Where Temple's bound loses for ¹Σ⁺, ³Σ⁺ and ³Π in He₂H³⁺ (line with spacings R and 3R/2, R = 1.25 bohr)

Two electrons move in the continuum around fixed nuclei: H, He(1) and He(2) lie on a line in that order, with spacings R and 3R/2, where R = 1.25. In atomic units Ĥ = h₁ + h₂ + 1/r₁₂, with h = −∇²/2 − 1/r_H − 2/r_He(1) − 2/r_He(2). Energies omit the nuclear repulsion, 2/1.25 + 4/1.875 + 2/3.125 ≈ 4.373. The point group is C∞v, of whose rotations about the z axis only multiples of 45° are used to sort the states. In each of the sectors ¹Σ⁺ (totally symmetric), ³Σ⁺ and ³Π (transforming like x), the levels are E₀ ≤ E₁ ≤ …, with each multiplet counted once. How is a trial function's residual spread over kinetic energy, and what does weighting it gain?

Bounds are rounded outwards (lower ones and ρ down, upper ones up), and gaps and percentages come from the printed numbers. Gaps, w and w·m are rounded up, and shares of ‖r‖² down.

Certified lower bounds on the levels of h include −3.916 (1σ), −3.306 (2σ), −2.069 (3σ), −1.880 (1π), −1.546 (4σ) and −1.353 (2π). Their sums bound the levels of Ĥ, as the repulsion is positive. Bazley's projection, 1/r₁₂ ≥ (Q r₁₂ Q)⁻¹ with Q spanned by the pairs of 44 orbitals, restores part of it:

sector | some low configurations without repulsion | Bazley's E₀ ≥ | Bazley's E₁ ≥
¹Σ⁺ | (1σ)² −7.832, 1σ 2σ −7.222, (2σ)² −6.612 | −6.958 | −6.372
³Σ⁺ | 1σ 2σ −7.222, 1σ 3σ −5.985, 1σ 4σ −5.462 | −6.708 | −5.430
³Π | 1σ 1π −5.796, 1σ 2π −5.269, 2σ 1π −5.186 | −5.261 | −4.850

For a normalized ψ of K symmetrized correlated Gaussians, λ = ⟨Ĥ⟩ is an upper bound and r = (Ĥ − λ)ψ is the residual. If λ < ρ ≤ E₁, then (Ĥ − E₀)(Ĥ − ρ) ≥ 0, which gives Temple's E₀ ≥ λ − ‖r‖²/(ρ − λ). Even with half its kinetic energy, h is certified to stay above −6.3. So with T the electrons' kinetic energy and any s > 0, Ĥ + c ≥ (T + s)/2 for c = 12.6 + s/2. Dividing the product by Ĥ + c discounts the residual's short wavelengths, and gives the weighted bound E₀ ≥ λ − μ(ρ + c)/(ρ − λ) for a certified μ ≥ 2⟨r|(T + s)⁻¹|r⟩. Both norms are rounded up far enough to cover the rounding of λ.

Both norms come from m(t) = ⟨r|exp(−tT)|r⟩, in which kinetic energies above about 1/t are damped: ‖r‖² = m(0), and μ must be at least 2∫exp(−st)m(t)dt over t > 0. That integrand is convex, so trapezoids overestimate it, and any μ ≥ Σ w·m will do. The weight w is exp(−st) times the lengths of the intervals beside t, with 2/s for the unbounded one. Each sector's first table has m for several bases, and that sum for the largest, all rounded up. Its second compares some smaller bases' gaps with their error, estimated by the height δ of their λ above the best one.

¹Σ⁺ has ρ = −6.372, s = 2 and c = 13.6:

t | m, K = 16 | m, K = 64 | m, K = 256 | w | w·m
0 | 3.59 | 0.890 | 0.134 | 5.00×10⁻⁶ | 6.70×10⁻⁷
5×10⁻⁶ | not computed | not computed | 0.00925 | 2.00×10⁻⁵ | 1.85×10⁻⁷
2×10⁻⁵ | not computed | not computed | 0.00356 | 9.50×10⁻⁵ | 3.39×10⁻⁷
0.0001 | not computed | 0.150 | 0.00107 | 0.000480 | 5.14×10⁻⁷
0.0005 | 1.30 | 0.0536 | 0.000313 | 0.00190 | 5.95×10⁻⁷
0.002 | 0.562 | 0.0180 | 0.000114 | 0.00947 | 1.08×10⁻⁶
0.01 | 0.187 | 0.00441 | 3.20×10⁻⁵ | 0.0471 | 1.51×10⁻⁶
0.05 | 0.0472 | 0.000833 | 6.10×10⁻⁶ | 0.172 | 1.05×10⁻⁶
0.2 | 0.00801 | 0.000121 | 7.99×10⁻⁷ | 0.637 | 5.09×10⁻⁷
1 | 0.000744 | 8.19×10⁻⁶ | 6.25×10⁻⁸ | 0.244 | 1.53×10⁻⁸

The sum is at most 6.47×10⁻⁶. With μ = 6.47×10⁻⁶ and λ = −6.9255201 the gap is 6.47×10⁻⁶·7.228/0.5535201 ≤ 0.0000845, against Temple's 0.134/0.5535201 ≤ 0.243. So E₀ ∈ [−6.9256046, −6.9255201].

K | λ | δ | ‖r‖² | μ | Temple gap/δ | weighted gap/δ
2 | −6.508 | 0.418 | 7.30 | 0.383 | 128 | 49
4 | −6.773 | 0.153 | 8.25 | 0.285 | 134 | 34
8 | −6.872 | 0.0535 | 5.54 | 0.104 | 207 | 28
16 | −6.910 | 0.0155 | 3.59 | 0.0319 | 431 | 28
32 | −6.9230 | 0.00252 | 1.92 | 0.00648 | 1383 | 34

³Σ⁺ has ρ = −5.43, s = 2 and c = 13.6:

t | m, K = 16 | m, K = 64 | m, K = 256 | w | w·m
0 | 3.60 | 0.630 | 0.104 | 1.00×10⁻⁶ | 1.04×10⁻⁷
1×10⁻⁶ | not computed | not computed | 0.0123 | 5.00×10⁻⁶ | 6.15×10⁻⁸
5×10⁻⁶ | not computed | not computed | 0.00371 | 1.90×10⁻⁵ | 7.05×10⁻⁸
2×10⁻⁵ | not computed | 0.137 | 0.00139 | 9.50×10⁻⁵ | 1.33×10⁻⁷
0.0001 | not computed | 0.0466 | 0.000441 | 0.000480 | 2.12×10⁻⁷
0.0005 | 0.994 | 0.0153 | 0.000142 | 0.00190 | 2.70×10⁻⁷
0.002 | 0.317 | 0.00531 | 5.37×10⁻⁵ | 0.00947 | 5.09×10⁻⁷
0.01 | 0.0869 | 0.00156 | 1.69×10⁻⁵ | 0.0471 | 7.96×10⁻⁷
0.05 | 0.0186 | 0.000353 | 3.22×10⁻⁶ | 0.172 | 5.54×10⁻⁷
0.2 | 0.00299 | 4.61×10⁻⁵ | 4.17×10⁻⁷ | 0.637 | 2.66×10⁻⁷
1 | 0.000155 | 2.35×10⁻⁶ | 1.99×10⁻⁸ | 0.244 | 4.86×10⁻⁹

The sum is at most 2.99×10⁻⁶. With μ = 2.99×10⁻⁶ and λ = −6.6952334 the gap is 2.99×10⁻⁶·8.17/1.2652334 ≤ 0.0000194, against Temple's 0.104/1.2652334 ≤ 0.0822. So E₀ ∈ [−6.6952528, −6.6952334].

K | λ | δ | ‖r‖² | μ | Temple gap/δ | weighted gap/δ
2 | −6.328 | 0.367 | 9.64 | 0.578 | 29 | 14
4 | −6.595 | 0.100 | 8.01 | 0.187 | 69 | 13
8 | −6.666 | 0.0292 | 5.49 | 0.0556 | 152 | 13
32 | −6.6941 | 0.00113 | 1.42 | 0.00263 | 994 | 15
64 | −6.69512 | 0.000113 | 0.630 | 0.000292 | 4407 | 17

³Π has ρ = −4.85, s = 2 and c = 13.6 (its Gaussians also reach ³Φ, which Bazley's bound puts above −4.476):

t | m, K = 16 | m, K = 64 | m, K = 256 | w | w·m
0 | 1.93 | 0.563 | 0.195 | 0.000100 | 1.95×10⁻⁵
0.0001 | not computed | 0.102 | 0.0117 | 0.000500 | 5.85×10⁻⁶
0.0005 | 0.695 | 0.0313 | 0.00473 | 0.00190 | 8.99×10⁻⁶
0.002 | 0.278 | 0.0112 | 0.00212 | 0.00947 | 2.01×10⁻⁵
0.01 | 0.0928 | 0.00345 | 0.000785 | 0.0471 | 3.70×10⁻⁵
0.05 | 0.0267 | 0.000811 | 0.000225 | 0.172 | 3.87×10⁻⁵
0.2 | 0.00559 | 0.000135 | 4.16×10⁻⁵ | 0.637 | 2.65×10⁻⁵
1 | 0.000331 | 8.90×10⁻⁶ | 2.85×10⁻⁶ | 0.244 | 6.96×10⁻⁷

The sum is at most 0.000158. With μ = 0.000158 and λ = −5.25258 the gap is 0.000158·8.75/0.40258 ≤ 0.00344, against Temple's 0.195/0.40258 ≤ 0.485. So E₀ ∈ [−5.25602, −5.25258].

K | λ | δ | ‖r‖² | μ | Temple gap/δ | weighted gap/δ
1 | −4.856 | 0.397 | 4.53 | 0.525 | 1902 | 1929
2 | −5.078 | 0.175 | 4.58 | 0.204 | 115 | 45
4 | −5.163 | 0.0896 | 4.16 | 0.144 | 148 | 45
8 | −5.222 | 0.0306 | 2.50 | 0.0534 | 220 | 41

At most 2.72 m(t) of ‖r‖² can lie at kinetic energies T < 1/t, so the rest lies higher. That share is shown for the largest basis, using a lower bound on its ‖r‖². The table also gives the factors by which the error and the two norms fall as K grows, and the enclosure's width relative to the ionization energy (the ion's ground energy, from a separate trial function, less this level's upper bound: −3.913 + 6.925 = 3.012 for ¹Σ⁺, −3.913 + 6.695 = 2.782 for ³Σ⁺, −3.913 + 5.252 = 1.339 for ³Π).

sector | share of ‖r‖² | K | δ falls by | μ by | ‖r‖² by | width | seconds for the largest basis
¹Σ⁺ | 1 − 2.72·0.00925/0.133 ≥ 81% at T > 200000 | 8 → 32 | 21 | 16 | 2.9 | 0.0028% | 28
³Σ⁺ | 1 − 2.72·0.00371/0.103 ≥ 90% at T > 200000 | 8 → 64 | 258 | 190 | 8.7 | 0.00070% | 31
³Π | 1 − 2.72·0.0117/0.194 ≥ 83% at T > 10000 | 2 → 8 | 5.7 | 3.8 | 1.8 | 0.26% | 27